Local energies of the spin-(3/2, 1) Ising chain with a field along x and a field along z

Each cell n ∈ ℤ has spins aₙ and bₙ of lengths 3/2 and 1 (ħ = 1), and

H = Σₙ [aᶻₙbᶻₙ + bᶻₙaᶻₙ₊₁ − aˣₙ − bˣₙ − 0.5 (aᶻₙ + bᶻₙ)].

Bound the ground-state energy per cell, e, by Barta's inequality with Jastrow functions.

Bounds are rounded outwards (lower ones down, upper ones and ⟨H⟩ up), but a fraction's decimal after ≈ is rounded to the nearest. Gaps come from the printed bounds.

No off-diagonal element in the z basis is positive. The ground state is then nonnegative, so for any ψ > 0, e is an average of the local energy Hψ/ψ per cell over configurations, and at least its minimum. For spins of length s and z component m, put ψ = φ Π √binomial(2s, s + m). A step from m to m ± 1 then contributes s ∓ m in place of a square root. A pattern lists the sites in the order a₁, b₁, a₂, … and repeats. In patterns, +, 0 and − are m = 1, 0 and −1. Single and double arrows are m = ±½ and ±3/2.

For φ = 1 the local energy is −0.75 on ⇑+, −3.25 on ⇑0, −5.75 on ⇑−, −2.25 on ↑+, −3.75 on ↓+ and −5.25 on ⇓+, and a search of all patterns finds nothing lower than −5.75.

For φ = Πₙ u^(aᶻₙ) v^(bᶻₙ) w^((aᶻₙ)²) t^((bᶻₙ)²), lowering aᶻₙ multiplies φ by u⁻¹ w^(−2aᶻₙ + 1); lowering bᶻₙ, by v⁻¹ t^(−2bᶻₙ + 1) (with the values before the move).

pattern | local energy | at u = 5/4, v = 4/5, w = 3/2, t = 5/3
⇑+ | 1.75 − 1.5u⁻¹w⁻² − v⁻¹t⁻¹ | 0.4667
⇑0 | −0.75 − 1.5u⁻¹w⁻² − 0.5(v⁻¹t + vt) | −2.9917
⇑− | −3.25 − 1.5u⁻¹w⁻² − vt⁻¹ | −4.2633
↑+ | 0.25 − u⁻¹ − v⁻¹t⁻¹ − 0.5uw² | −2.7063
↑0 | −0.25 − u⁻¹ − 0.5(v⁻¹t + vt + uw²) | −4.1646
↓+ | −1.25 − 0.5u⁻¹w² − v⁻¹t⁻¹ − u | −4.1500
⇓+ | −2.75 − v⁻¹t⁻¹ − 1.5uw⁻² | −4.3333

Each piece of the local energy depends on at most two consecutive spins, so a configuration is a path through overlapping words, and the lowest is a cycle. The table shows a few, including the lowest from a search of them all, the pattern ⇓+, so e ≥ −13/3 ≈ −4.3333.

A matrix-product state of bond dimension 8 gives e ≤ −3.754237. Each row below optimizes one factor for every product of z components of its type. Distances count places in the order above. The factors printed above were simplified, so a row of the same type can do better. A gap is the distance to −3.754237 as a fraction of |e| ≈ 3.754237.

products | factors | e ≥ | gap | some lowest patterns | ⟨H⟩ in ψ | time
one site, degree ≤ 2 | 4 | −4.244 | 13% | ⇑−, ↑0, ↓+ | −2.363 | 0.04 s
pairs, distance ≤ 1 | 6 | −3.806 | 1.4% | ⇑0, ⇑−, ↑− | −3.667 | 0.02 s
pairs, distance ≤ 2 | 8 | −3.795 | 1.1% | ⇑−, ⇓+, ⇑−↑− | −3.719 | 0.03 s
pairs, distance ≤ 3 | 10 | −3.792 | 1.0% | ⇑−, ⇓+, ⇑0⇑− | not computed | 0.1 s
degree ≤ 4, distance ≤ 1 | 15 | −3.767 | 0.34% | ⇑+, ⇑0, ⇑− | −3.7505 | 0.1 s

So local energies and that state give −3.767 ≤ e ≤ −3.754237. The lower bound comes from the optimized factors of the row “degree ≤ 4, distance ≤ 1”, by a separate certificate that is not printed. For comparison, locally translation-invariant density matrices on four spins give e ≥ −3.754287 (0.3 s), a gap of 0.000050, which is 255 times narrower than the 0.012763 of local energies. Altogether, with those density matrices, −3.754287 ≤ e ≤ −3.754237.